Ising model on the cubic lattice of linked octahedra, with J₁, J₂, J₃, J₄, J₅ and J₆

The infinite cubic lattice of linked octahedra consists of the integer points (x, y, z) with exactly two coordinates divisible by 3, with metric R² = x² + y² + z². Each site has a spin σ = ±1, and H = Σ J σᵢσⱼ, counting each pair once, with couplings labelled by symmetry class.

class | R² | example | pairs per site
1 | 1 | (1,0,0) to (2,0,0) | 1/2
2 | 2 | (1,0,0) to (0,1,0) | 2
3 | 4 | (−1,0,0) to (1,0,0) | 1/2
4 | 5 | (2,0,0) to (0,1,0) | 4
5 | 8 | (2,0,0) to (0,2,0) | 2
6 | 9 | (0,1,0) to (3,1,0) | 2

Bound the ground-state energy per site, E₀, for (J₁, J₂, J₃, J₄, J₅, J₆) = (20, 5, −5, 1, −2, −1), (4, 2, 1, −1, −1, 1), (3, 1, −1, −1, 1, −1) and (20, 20, 22, 7, −16, 20).

With spatial averages C = ⟨σᵢσⱼ⟩, the energy per site is E = (1/2)J₁C₁ + 2J₂C₂ + (1/2)J₃C₃ + 4J₄C₄ + 2J₅C₅ + 2J₆C₆. An inequality that holds in every state of a small cluster can be averaged over all the cluster's symmetry images. That makes it a linear constraint on these moments in any configuration, periodic or not. Below, a, b, c, … are the values on a cluster's sites, in order, and brackets give the classes of their pairs. Each step adds a constraint that the last optimum violates, and minimizes E again. The steps were picked from a wider search, with the final certificate known.

For (20, 5, −5, 1, −2, −1), E = 10C₁ + 10C₂ − (5/2)C₃ + 4C₄ − 4C₅ − 2C₆. Term by term, E ≥ −65/2 at the moments (C₁, C₂, C₃, C₄, C₅, C₆) = (−1, −1, 1, −1, 1, 1).
On the triangle a (1,0,0), b (2,0,0), c (0,1,0) [ab in class 1; ac in 2; bc in 4], ⟨(a+b+c)²⟩ = 3 + 2C₁ + 2C₂ + 2C₄ ≥ 1, as the sum is odd, so L₁ = 1 + C₁ + C₂ + C₄ ≥ 0. It was −2 at the last optimum; now linear programming gives E ≥ −49/2 at (−1, −1, 1, 1, 1, 1).
On the triangle a (1,0,0), b (2,0,0), c (0,2,0) [ab in 1; ac in 4; bc in 5], (a+b−c)² ≥ 1 gives L₂ = 1 + C₁ − C₄ − C₅ ≥ 0. It was −2; now E ≥ −37/2 at (0, −1, 1, 0, 1, 1).
On (1,0,0), (0,1,0), (3,1,0) [ab in 2; ac in 4; bc in 6], (a+b−c)² ≥ 1 gives L₃ = 1 + C₂ − C₄ − C₆ ≥ 0. It was −1; now E ≥ −33/2 at (−1/3, −1/3, 1, −1/3, 1, 1).
On (2,0,0), (0,1,0), (2,3,0) [ab in 4; bc in 5; ac in 6], (a+b−c)² ≥ 1 gives L₄ = 1 + C₄ − C₅ − C₆ ≥ 0. It was −4/3, but (0, −1, 1, 0, 1, 0) still reaches −33/2.
On (1,0,0), (0,1,0), (0,0,1) [all pairs in class 2], (a+b+c)² ≥ 1 gives L₅ = 1 + 3C₂ ≥ 0. It was −2; now E ≥ −91/6 at (−2/3, −1/3, 1, 0, 1/3, 2/3).
The certificate is E + 91/6 = 7L₁ + 3L₂ + L₃ + L₄ + (2/3)L₅ + (5/2)(1 − C₃), in which no term is negative. From above, a search of periodic cells suggests σ = −1 only at (0,0,−1), (0,3,−1), (3,3,−1), (0,−1,0), (3,−1,0), (2,0,0), (4,0,0), (0,1,0), (3,1,0), (2,3,0), (4,3,0), (0,0,1), (0,3,1), (3,3,1), (0,−1,3), (3,−1,3), (2,0,3), (4,0,3), (0,1,3), (3,1,3), (0,2,3), (2,3,3), (4,3,3), (0,4,3), with periods (6,0,0), (0,6,0), (0,0,6) (48-site cell). Per cell 20 of 24, 64 of 96, 0 of 24, 96 of 192, 32 of 96 and 16 of 96 pairs are antiparallel, which matches the optimum, so E₀ = −91/6.
Relative to the ordering energy (a uniformly random configuration’s energy minus this one’s), 91/6, the gap went 114%, 62%, 22%, 8.8%, 8.8%, 0, and dropping one constraint reopens it to 44% (L₁), 26% (L₂), 2.9% (L₃), 8.8% (L₄) or 8.8% (L₅). For general couplings the multipliers are (3J₁ + 8J₄ + 8J₅ − 4J₆)/8 on L₁, (J₁ − 8J₄ − 8J₅ + 4J₆)/8 on L₂, (J₁ − 8J₄ + 8J₅ − 12J₆)/8 on L₃, (8J₄ − J₁ − 8J₅ − 4J₆)/8 on L₄, (4J₂ + 4J₆ − J₁ − 4J₅)/6 on L₅ and −J₃/2 on (1 − C₃). Varying J₅ alone, the proof holds for −3 ≤ J₅ ≤ −1. Below −3 the structure is beaten by σ = −1 only where y + z ≡ 0 mod 2 (12-site cell), with moments (−1/3, −1/3, 1, −1/3, 1, −1/3). Above −1 it is beaten by σ = −1 only at (0,0,−1), (0,3,−1), (0,−1,0), (2,0,0), (0,1,0), (2,3,0), (0,0,1), (0,3,1), (0,−1,3), (1,0,3), (0,1,3), (1,3,3), with periods (3,0,3), (3,0,−3), (0,6,0) (24-site cell), with moments (−1, −1/3, 1, 1/3, −1/3, 1/3).

For (4, 2, 1, −1, −1, 1), E = 2C₁ + 4C₂ + (1/2)C₃ − 4C₄ − 2C₅ + 2C₆. With L₁ to L₅, E ≥ −47/6 at (−1, −1/3, −1, 1, −1, −1).
On (2,0,0), (0,1,0), (0,0,1) [bc in 2; ab, ac in 4], (b+c−a)² ≥ 1 gives L₆ = 1 + C₂ − 2C₄ ≥ 0. It was −4/3; now E ≥ −13/2 at (−1, −1/3, −1, 1/3, −1/3, −1).
On (−1,0,0), (1,0,0), (0,2,0) [ab in 3; ac, bc in 4], (a+b−c)² ≥ 1 gives L₇ = 1 + C₃ − 2C₄ ≥ 0. It was −2/3; now E ≥ −37/6 at (−1, −1/3, −1/3, 1/3, −1/3, −1).
On a (0,−1,0), b (−1,0,0), c (1,0,0), d (0,1,0), e (0,0,1) [ab, ac, ae, bd, be, cd, ce, de in 2; ad, bc in 3], ⟨(a+b+c+d+e)²⟩ = 5 + 16C₂ + 4C₃ ≥ 1, so L₈ = 1 + 4C₂ + C₃ ≥ 0. It was −2/3; now E ≥ −35/6 at (−1, −1/3, 1/3, 1/3, −1/3, −1).
The certificate is E + 35/6 = 2L₂ + (1/3)L₅ + L₆ + (1/2)L₈ + 2(1 + C₆). Take σ = −1 only at (0,0,−1), (2,0,0), (0,1,0), (−1,3,0), (1,3,0), (0,4,0), (0,0,1), (0,3,2), (0,−1,3), (1,0,3), (0,2,3), (0,3,4), with periods (3,0,3), (3,0,−3), (0,6,0) (24-site cell). Per cell 12 of 12, 32 of 48, 4 of 12, 32 of 96, 32 of 48 and 48 of 48 pairs are antiparallel, which matches the optimum, so E₀ = −35/6.
Relative to the ordering energy, 35/6, the gap went 34%, 11%, 5.7%, 0, and dropping one constraint reopens it to 46% (L₂), 2.9% (L₅), 17% (L₆) or 5.7% (L₈). The simpler choice of σ = −1 only where 3x + y + z ≡ 0, 1, 5 mod 6 (12-site cell) has moments (−1, −1/3, 1, 1/3, −1/3, −1), so the certificate's nonzero term is L₈ = 2/3, and it lies (1/2)·(2/3) = 1/3 above the lower bound.

For (3, 1, −1, −1, 1, −1), E = (3/2)C₁ + 2C₂ − (1/2)C₃ − 4C₄ + 2C₅ − 2C₆. With L₁ to L₈, E ≥ −8 at (−1, 1, 1, 1, −1, 1).
On (2,0,0), (0,2,0), (0,0,1) [ac, bc in 4; ab in 5], (a+b−c)² ≥ 1 gives L₉ = 1 − 2C₄ + C₅ ≥ 0. It was −2; now E ≥ −6 at (−1, 0, 1, 0, −1, 1).
On the sites of L₂, (a+b+c)² ≥ 1 gives L₁₀ = 1 + C₁ + C₄ + C₅ ≥ 0. It was −1; now E ≥ −16/3 at (−1, −1/3, 1, 1/3, −1/3, 1/3).
The certificate is E + 16/3 = 2L₃ + (4/3)L₉ + (2/3)L₁₀ + (5/6)(1 + C₁) + (1/2)(1 − C₃). Take σ = −1 only at (0,0,−1), (0,3,−1), (0,−1,0), (2,0,0), (0,1,0), (2,3,0), (0,0,1), (0,3,1), (0,−1,3), (1,0,3), (0,1,3), (1,3,3), with periods (3,0,3), (3,0,−3), (0,6,0) (24-site cell). Per cell 12 of 12, 32 of 48, 0 of 12, 32 of 96, 32 of 48 and 16 of 48 pairs are antiparallel, which matches the optimum, so E₀ = −16/3.
Relative to the ordering energy, 16/3, the gap went 50%, 13%, 0, and dropping one constraint reopens it to 25% (L₃), 50% (L₉) or 13% (L₁₀). For general couplings the multipliers are −2J₆ on L₃, (2J₂ + 2J₆)/3 on L₅, (2J₅ + 2J₆ − 4J₄)/3 on L₉, (4J₄ + 4J₅ − 2J₆)/3 on L₁₀, (3J₁ − 8J₄ − 8J₅ + 4J₆)/6 on (1 + C₁) and −J₃/2 on (1 − C₃). Varying J₆ alone, the proof holds for −1 ≤ J₆ ≤ 0. Above 0 the structure is beaten by σ = −1 only where 3x + y + z ≡ 0, 1, 5 mod 6 (12-site cell), with moments (−1, −1/3, 1, 1/3, −1/3, −1).

For (20, 20, 22, 7, −16, 20), E = 10C₁ + 40C₂ + 11C₃ + 28C₄ − 32C₅ + 40C₆. With L₁ to L₁₀, E ≥ −111 at (0, 0, −1, −1, 1, −1).
On the sites of L₃, (a+b+c)² ≥ 1 gives L₁₁ = 1 + C₂ + C₄ + C₆ ≥ 0. It was −1; now E ≥ −83 at (0, 0, −1, 0, 1, −1).
On the sites of L₄, (a−b+c)² ≥ 1 gives L₁₂ = 1 − C₄ − C₅ + C₆ ≥ 0. It was −1; now E ≥ −82 at (−1/2, 0, −1, −1/2, 1, −1/2).
On the sites of L₇, (a+b+c)² ≥ 1 gives L₁₃ = 1 + C₃ + 2C₄ ≥ 0. It was −1; now E ≥ −367/5 at (−2/5, −1/5, −1/5, −2/5, 1, −2/5).
On a (0,−1,0), b (−1,0,0), c (1,0,0), d (0,1,0), e (0,0,2) [ab, ac, bd, cd in 2; ad, bc in 3; ae, be, ce, de in 4], ⟨(a+b+c+d+e)²⟩ = 5 + 8C₂ + 4C₃ + 8C₄ ≥ 1, so L₁₄ = 1 + 2C₂ + C₃ + 2C₄ ≥ 0. It was −2/5; now E ≥ −71 at (−1/2, 0, 0, −1/2, 1, −1/2).
On a (0,0,−1), b (0,−1,0), c (1,0,0), d (2,0,0), e (0,1,0), f (0,0,1) [cd in 1; ab, ac, ae, bc, bf, ce, cf, ef in 2; af, be in 3; ad, bd, de, df in 4], ⟨(a+b+c+2d+e+f)²⟩ = 9 + 4C₁ + 16C₂ + 4C₃ + 16C₄ ≥ 1, so L₁₅ = 2 + C₁ + 4C₂ + C₃ + 4C₄ ≥ 0. It was −1/2; now E ≥ −343/5 at (−3/5, 1/5, 1/5, −3/5, 1, −3/5).
On a (0,0,−1), b (0,−1,0), c (−2,0,0), d (−1,0,0), e (1,0,0), f (2,0,0), g (0,1,0), k (0,0,1), add these lines, whose means follow the arrows:
  12(cd + ef) → 24C₁
  6(ab + ag + bk + gk) + 4(ad + ae + bd + be + dg + dk + eg + ek) → 56C₂
  6(ak + bg) + 4de → 16C₃
  9(ac + af + bc + bf + cg + ck + fg + fk) → 72C₄
Over 2⁸ states the least sum is −40, so L₁₆ = 5 + 3C₁ + 7C₂ + 2C₃ + 9C₄ ≥ 0. It was −2/5; now E ≥ −607/9 at (−1/3, 1/9, 1/9, −5/9, 1, −5/9).
On the sites of L₂, (a−b+c)² ≥ 1 gives L₁₇ = 1 − C₁ + C₄ − C₅ ≥ 0. It was −2/9; now E ≥ −67 at (−2/3, 1/3, 1/3, −2/3, 1, −2/3).
The certificate is E + 67 = 12L₁₁ + 28L₁₂ + 3L₁₃ + 4L₁₆ + 2L₁₇ + 2(1 − C₅). Take σ = −1 only where 2x + 2y + 3z ≡ 0, 1, 2, 3, 5, 10 mod 12 (24-site cell). Per cell 10 of 12, 16 of 48, 4 of 12, 80 of 96, 0 of 48 and 40 of 48 pairs are antiparallel, which matches the optimum, so E₀ = −67.
Relative to the ordering energy, 67, the gap went 66%, 24%, 22%, 9.6%, 6.0%, 2.4%, 0.66%, 0, and dropping one constraint reopens it to 8.0% (L₁₁), 24% (L₁₂), 6.0% (L₁₃), 2.4% (L₁₆) or 0.66% (L₁₇). As C₄ = −2/3 + (7/6)L₁₁ − (7/6)L₁₂ + (1/3)L₁₃ − (1/6)L₁₆ − (1/2)L₁₇ + (5/3)(1 − C₅), any configuration within ε of E₀ has −2/3 − (1/4)ε ≤ C₄ ≤ −2/3 + (5/6)ε.

The searches whose results were kept took 0.1 s, with candidate clusters and inequalities already listed.